A particle in a polyomino of 13 squares

A · B C
D E F G
H I J K
L M · ·

A to M are unit squares. Bound the lowest eigenvalue λ of the continuum −∇² in the lettered region, with ψ = 0 on its walls. Where is the coarse lower bound's slack?

Bounds are rounded outwards (lower ones down, upper ones up). Gaps come from the printed bounds.

Enlarging the region lowers λ, so the enclosing 4×4 box gives λ ≥ π²(1/16 + 1/16) ≥ 1.233. Rounding it into a disc of the same area 13 also lowers it (Faber–Krahn), so λ ≥ 2.4048²π/13 ≥ 1.397. Along a wall-to-wall chord of length ℓ, the kinetic energy is at least π²/ℓ² per unit probability. Summed over the axis-parallel chords through a point, 1/ℓ² is 1/16 + 1/16 = 1/8 in D and H; 1/16 + 1/9 = 25/144 in E, F, G, I, J and K; 1/16 + 1/4 = 5/16 in L; 1/9 + 1/4 = 13/36 in B, C and M; 1/16 + 1 = 17/16 in A. So λ ≥ π²/8 ≥ 1.233.

The inscribed 4×2 rectangle DEFGHIJK gives λ ≤ 5π²/16 ≤ 3.085. A better trial state mixes the normalized ground states of three rectangles, each extended by zero: u₁ on DEFGHIJK (4×2, level 3.085), u₂ on BCFGJK (2×3, level 3.565) and u₃ on DEHILM (2×3, level 3.565). Where they overlap, (∫uᵢuⱼ, ∫∇uᵢ·∇uⱼ) is (0.486, 0.834) for u₁u₂ and u₁u₃. These are rounded to the safe side, and ψ = 2u₁ + u₂ + u₃ has ∫ψ² ≥ 9.888 and ∫|∇ψ|² ≤ 26.142, so λ ≤ 2.644.

Hersch's method gives each shared edge its own number p, and adds p∫ψ² over that edge to the energy on one side and −p∫ψ² on the other, which changes nothing in total. Each square then separates into intervals with these Robin coefficients at their ends (∞ at walls), and λ is at least the lowest square's level. The table gives each interval's two coefficients and its ground state, with rounded constants and coordinates measured within the square, and adds up the exact levels, each rounded down.

square | x ends: ground state | y ends: ground state | level ≥
A | (∞, ∞): sin(πx) | (−2.81, ∞): sinh(2.79(1−y)) | 9.869 − 7.778 = 2.091
B | (∞, 0.54): sin(1.85x) | (−1.41, ∞): sinh(1.16(1−y)) | 3.438 − 1.336 = 2.102
C | (−0.54, ∞): sin(1.12(1−x)) | (−0.7, ∞): sin(0.921(1−y)) | 1.259 + 0.847 = 2.106
D | (∞, −0.48): sin(1.19x) | (−0.41, 2.81): sin(0.824(1−y) + 0.29) | 1.407 + 0.678 = 2.085
E | (0.48, −0.4): sinh(0.330x + 0.84) | (−0.13, ∞): sin(1.48(1−y)) | −0.110 + 2.200 = 2.090
F | (0.4, 0.63): cos(0.968x − 0.39) | (0.16, 1.41): cos(1.07y − 0.15) | 0.937 + 1.145 = 2.082
G | (−0.63, ∞): sin(1.02(1−x)) | (0.49, 0.7): cos(1.04y − 0.44) | 1.031 + 1.073 = 2.104
H | (∞, −0.61): sin(1.04x) | (0.71, 0.41): cos(1.00y − 0.62) | 1.082 + 1.007 = 2.089
I | (0.61, 0.46): cos(0.988x − 0.55) | (1.41, 0.13): cos(1.05y − 0.93) | 0.977 + 1.107 = 2.084
J | (−0.46, 0.75): sinh(0.224(1−x) + 0.31) | (∞, −0.16): sin(1.46y) | −0.051 + 2.136 = 2.085
K | (−0.75, ∞): sin(0.845(1−x)) | (∞, −0.49): sin(1.18y) | 0.713 + 1.382 = 2.095
L | (∞, −0.53): sin(1.13x) | (∞, −0.71): sin(0.906y) | 1.284 + 0.821 = 2.105
M | (0.53, ∞): sin(1.85(1−x)) | (∞, −1.41): sinh(1.16y) | 3.421 − 1.336 = 2.085

Hence λ ≥ 2.082, set by F. Subdividing tightens this. Each row below uses the optimal p on its grid for the lower bound, and Rayleigh–Ritz with piecewise biquadratic functions for the upper one. Graded parts grow as 1:3:5:… from both ends.

parts per side | numbers p | functions | lower | upper | gap/upper | time
1 | 17 | 35 | 2.088 | 2.298 | 9.1% | 6 ms
2 equal | 86 | 173 | 2.173 | 2.276 | 4.5% | 20 ms
4 equal | 380 | 761 | 2.222 | 2.269 | 2.1% | 40 ms
8 equal | 1592 | 3185 | 2.245 | 2.266 | 0.93% | 0.1 s
8 graded | 1592 | 3185 | 2.252 | 2.264 | 0.53% | 0.1 s
16 graded | 6512 | 13025 | 2.2600 | 2.2632 | 0.14% | 0.8 s

The certificate's 2.082 closes 79% of the gap between Faber–Krahn's 1.397 and the upper bound 2.2632.

With undivided squares, the best p makes all 13 levels equal, and their Lagrange multipliers act as probabilities. On the best trial state the 13 inequalities have a total slack of 2.2632 − 2.088 ≈ 0.18. The shares, uncertified, are:

square | multiplier | trial probability | slack
I | 23.0% | 22.0% | 33.6%
F | 21.8% | 21.1% | 33.7%
E | 13.7% | 14.2% | 6.7%
J | 12.6% | 13.4% | 7.6%
H | 7.0% | 7.5% | 1.0%
G | 6.4% | 6.9% | 1.0%
D | 3.5% | 3.8% | 5.7%
K | 2.4% | 3.0% | 0.1%
M | 3.0% | 2.5% | 4.6%
B | 2.8% | 2.3% | 4.6%
L | 1.9% | 1.7% | 0.3%
C | 1.8% | 1.5% | 0.3%
A | 0.1% | 0.1% | 0.8%